Interstitial ordering on the sodalite net, with a hard core, V₂ and V₃

The infinite sodalite net has sites (2,1,0), (1,2,0), (2,0,1), (0,2,1), (1,0,2), (0,1,2), repeated with periods (2,2,2), (2,−2,2) and (−2,2,2), with metric R² = x² + y² + z². Each site has an occupation n = 0 or 1, and H = Σ V nᵢnⱼ, counting each pair once, with couplings labelled by symmetry class. No two particles may form a pair of class 1. The particles model guest atoms in the tetrahedral holes of a bcc metal, ignoring any lower symmetry of the host.

class | R² | example | pairs per site
1 | 2 | (2,1,0) to (1,2,0) | 2
2 | 4 | (2,−1,0) to (2,1,0) | 1
3 | 6 | (1,2,0) to (2,0,1) | 4

Bound the least energy per site E₀ at each filling θ from 0 to close packing, for (V₂, V₃) = (−8, 3), (3, −1), (12, 7) and (6, 1).

With spatial averages θ = ⟨n⟩ and P = ⟨nᵢnⱼ⟩, the energy per site is E = V₂P₂ + 4V₃P₃. An inequality that holds in every state of a small cluster can be averaged over all the cluster's symmetry images. That makes it a linear constraint on these moments in any configuration, periodic or not. Below, a, b, c, … are the values on a cluster's sites, in order, and brackets give the classes of their pairs. Coexisting domains of two structures attain the chord between their points (θ, E). Kanamori's method proves a chord to be E₀ by writing E minus the chord as a sum of nonnegative terms.

For (−8, 3), E = −8P₂ + 12P₃. A search of periodic cells suggests these structures, with moments (θ, P₂, P₃):
I: the empty lattice; (0, 0, 0); E = 0
II: particles only where x ≡ 1 mod 2 (6-site cell); (1/3, 1/3, 0); E = −8/3
III: particles only at (1,2,0), (3,2,0), (2,0,1), (0,1,2), (0,3,2), (2,0,3), with periods (4,0,0), (0,4,0), (0,0,4) (12-site cell); (1/2, 1/2, 1/2); E = 2

On the pair a (2,−1,0), b (2,1,0) [in class 2], L₁ = ⟨b(1−a)⟩ = θ − P₂ ≥ 0.
Chord I–II is exact, as E + 8θ = 8L₁ + 12P₃ ≥ 0.
On the triangle a (2,1,0), b (1,2,0), c (2,0,1) [ab, ac excluded; bc in class 3], the integer N = a+b+c has ⟨N⟩ = 3θ and ⟨N²⟩ = 3θ + 2P₃, so (N−1)(N−2) ≥ 0 gives L₂ = 1 − 3θ + P₃ ≥ 0.
Chord II–III is exact, as E − (28θ − 12) = 8L₁ + 12L₂ ≥ 0.
On (1,2,0), (2,0,1) [in class 3], L₃ = ⟨b(1−a)⟩ = θ − P₃ ≥ 0.
Also 1/2 − θ = (1/2)L₂ + (1/2)L₃, so III is close-packed.

So at chemical potential μ the ground state has θ = 1/3 for −8 < μ < 28. A linear program at fixed θ also bounds E₀, starting from the range that the one-site moment leaves each term alone (Fréchet's inequalities). The table gives its bound at the θ of II and III as larger clusters are admitted, and the worst gap there, relative to |E| = 8/3 of II.

θ | 1/3 | 1/2 | gap
each term alone (Fréchet) | −8/3 | −4 | 225%
plus L on ≤ 3 sites | −8/3 | 2 | 0

For (3, −1), E = 3P₂ − 4P₃. The candidates are:
I: θ = 0, E = 0
IV: particles only at (1,2,0), (0,1,2), (2,0,3), with periods (4,0,0), (0,4,0), (0,0,4) (12-site cell); (1/4, 0, 1/8); E = −1/2
III: θ = 1/2, E = −1/2

On (2,−1,0), (2,1,0), (1,0,2) [ab in 2; ac, bc in 3], (a+b−c)(a+b−c−1) ≥ 0 gives L₄ = θ + P₂ − 2P₃ ≥ 0.
Chord I–IV is exact, as E + 2θ = 2L₄ + P₂ ≥ 0.
On the square a (2,0,−1), b (2,−1,0), c (2,1,0), d (2,0,1) [ab, ac, bd, cd excluded; ad, bc in 2], N = a+b+c+d has ⟨N⟩ = 4θ and ⟨N²⟩ = 4θ + 4P₂, so (N−1)(N−2) ≥ 0 gives L₅ = 1 − 4θ + 2P₂ ≥ 0.
Chord IV–III is exact, as E + 1/2 = 2L₄ + (1/2)L₅ ≥ 0.
So θ = 1/4 for −2 < μ < 0. At θ = 1/4 the linear program's bound, with Fréchet's inequalities always kept, drops from −1/2 to −1 without L₄. No other single L matters there.

For (12, 7), E = 12P₂ + 28P₃. The candidates are:
I: θ = 0, E = 0
V: particles only at (0,1,−2), (1,4,−2), (0,−2,−1), (−2,1,0), (2,1,0), (2,7,0), (0,−3,2), (0,1,2), (3,4,2), (0,5,2), (2,1,4), (0,−2,5), (0,1,6), with periods (4,0,−4), (2,6,6), (2,−6,6) (72-site cell); (13/72, 0, 0); E = 0
VI: particles only at (0,2,−3), (0,−1,−2), (0,5,−2), (3,−2,0), (−2,−1,0), (2,1,0), (−1,2,0), (0,−2,1), (2,4,1), (0,1,2), (−1,4,2), (2,3,4), (0,1,6), with periods (4,0,−4), (6,2,6), (2,−6,6) (66-site cell); (13/66, 0, 1/132); E = 7/33
VII: particles only where 9x − 3y + 2z ≡ 0, 3, 12, 21 mod 24 (36-site cell); (2/9, 1/18, 0); E = 2/3
II: θ = 1/3, E = 4
VIII: particles only at (0,1,−2), (0,3,−2), (2,0,−1), (−2,1,0), (1,2,0), (3,2,0), (−2,3,0), (2,0,1), (0,1,2), (0,3,2), with periods (0,4,0), (4,0,4), (4,0,−4) (24-site cell); (5/12, 1/3, 1/4); E = 11
III: θ = 1/2, E = 20

Chord I–V is exact, as E = 12P₂ + 28P₃ ≥ 0.
On a (2,0,−1), b (2,1,0), c (1,2,0), d (3,2,0), e (2,0,1) [ab, bc, bd, be excluded; ae, cd in 2; ac, ad, ce, de in 3], N = a+b+c+d+e has ⟨N⟩ = 5θ and ⟨N²⟩ = 5θ + 4P₂ + 8P₃, so (N−1)(N−2) ≥ 0 gives L₆ = 1 − 5θ + 2P₂ + 4P₃ ≥ 0.
Chord V–VI is not proved: E − ((168/13)θ − 168/65) = (168/65)L₆ + (444/65)P₂ + (1148/65)P₃ ≥ 0 falls 49/195 short.
Chord VI–VII is not proved: E − (18θ − 18/5) = (18/5)L₆ + (24/5)P₂ + (68/5)P₃ ≥ 0 falls 4/15 short, at moments (1/5, 0, 0) for which no structure was found.
Chord VII–II is exact, as E − (30θ − 6) = 6L₆ + 4P₃ ≥ 0.
On a (1,0,−2), b (0,1,−2), c (2,0,−1), d (0,2,−1), e (1,−2,0), f (2,−1,0), g (−2,1,0), k (2,1,0), l (−1,2,0), m (1,2,0), o (0,−2,1), p (−2,0,1), r (2,0,1), s (0,2,1), t (0,−1,2), u (−1,0,2), v (1,0,2), w (0,1,2), add these lines, whose means follow the arrows:
  −2(a + b + e + g + o + p) − 4(c + d + f + l + t + u) − 9(k + m + r + s + v + w) → −90θ
  2(cr + ds + fk + lm + tw + uv) → 12P₂
  2(cm + dk + fv + ks + kv + lw + mr + mw + rt + rw + su + sv) + ak + bm + er + gs + ov + pw → 30P₃
  ag + ao + be + bp + ep + go − (cw + dv + fs + ku + lr + mt) → 0, in a further class 7, with R² = 14
Over 3,494 allowed states the least sum is −26, so L₇ = 13 − 45θ + 6P₂ + 15P₃ ≥ 0.
On the sites of L₇, add:
  −3(c + d + f + l + t + u) − 7(a + b + e + g + k + m + o + p + r + s + v + w) → −102θ
  3(cr + ds + fk + lm + tw + uv) → 18P₂
  3(ak + bm + er + gs + ov + pw) + 2(af + bl + ce + dg + ou + pt) + cm + dk + fv + lw + rt + su → 36P₃
  2(ae + bg + op) + am + bk + ev + gw + or + ps − 2(cd + ft + kw + lu + mv + rs) → 0, in a further class 4, with R² = 8
  2(ar + bs + ek + gm + ow + pv) − 2(cv + dw + fm + kl + ru + st) → 0, in a further class 5, with R² = 10
  2(ag + ao + be + bp + ep + go) + as + br + ew + gv + ko + mp − (cw + dv + fs + ku + lr + mt) − 2(cl + ct + df + du + fu + lt) → 0, in class 7
Over 3,494 allowed states the least sum is −28, so L₈ = 14 − 51θ + 9P₂ + 18P₃ ≥ 0.
Chord II–VIII is not proved: E − (84θ − 794/33) = (2/11)L₅ + (52/33)L₇ + (8/33)L₈ ≥ 0 falls 2/33 short, at moments (25/66, 17/66, 1/6) for which no structure was found.
Chord VIII–III is exact, as E − (108θ − 34) = 28L₂ + 6L₅ ≥ 0.
At θ = 1/2 the linear program's bound drops from 20 to 272/15 without L₂. No other single L matters there.

For (6, 1), E = 6P₂ + 4P₃. The candidates are:
I: θ = 0, E = 0
V: θ = 13/72, E = 0
VI: θ = 13/66, E = 1/33
IX: particles only at (0,2,−1), (2,1,0), (3,0,2), (0,1,2), with periods (2,2,2), (4,0,−4), (0,4,−4) (18-site cell); (2/9, 0, 1/36); E = 1/9
X: particles only at (1,0,−2), (0,2,−1), (1,−2,0), (2,3,0), (2,0,1), (0,1,2), with periods (4,4,0), (4,0,4), (0,4,4) (24-site cell); (1/4, 0, 1/16); E = 1/4
XI: particles only where 3x + z ≡ 1, 7 mod 8 (12-site cell); (1/3, 1/6, 1/12); E = 4/3
VIII: θ = 5/12, E = 3
III: θ = 1/2, E = 5

Chord I–V is exact, as E = 6P₂ + 4P₃ ≥ 0.
Chord V–VI is not proved: E − ((24/13)θ − 24/65) = (24/65)L₆ + (342/65)P₂ + (164/65)P₃ ≥ 0 falls 7/195 short.
Chord VI–IX is not proved: E − ((16/5)θ − 16/25) = (16/25)L₆ + (118/25)P₂ + (36/25)P₃ ≥ 0 falls 1/25 short, at moments (1/5, 0, 0) for which no structure was found.
Chord IX–X is exact, as E − (5θ − 1) = L₆ + 4P₂ ≥ 0.
Chord X–XI is exact, as E − (13θ − 3) = 2L₅ + L₆ ≥ 0.
Chord XI–VIII is not proved: E − (20θ − 59/11) = (23/11)L₅ + (4/33)L₇ + (4/33)L₈ ≥ 0 falls 1/33 short, at moments (25/66, 17/66, 1/6) for which no structure was found.
Chord VIII–III is exact, as E − (24θ − 7) = 4L₂ + 3L₅ ≥ 0.
So θ = 1/4 for 5 < μ < 13. This leaves out the structures next to an unproved chord. At θ = 1/2 the linear program's bound drops from 5 to 71/15 without L₂. No other single L matters there.

The searches whose results were kept took 2 s.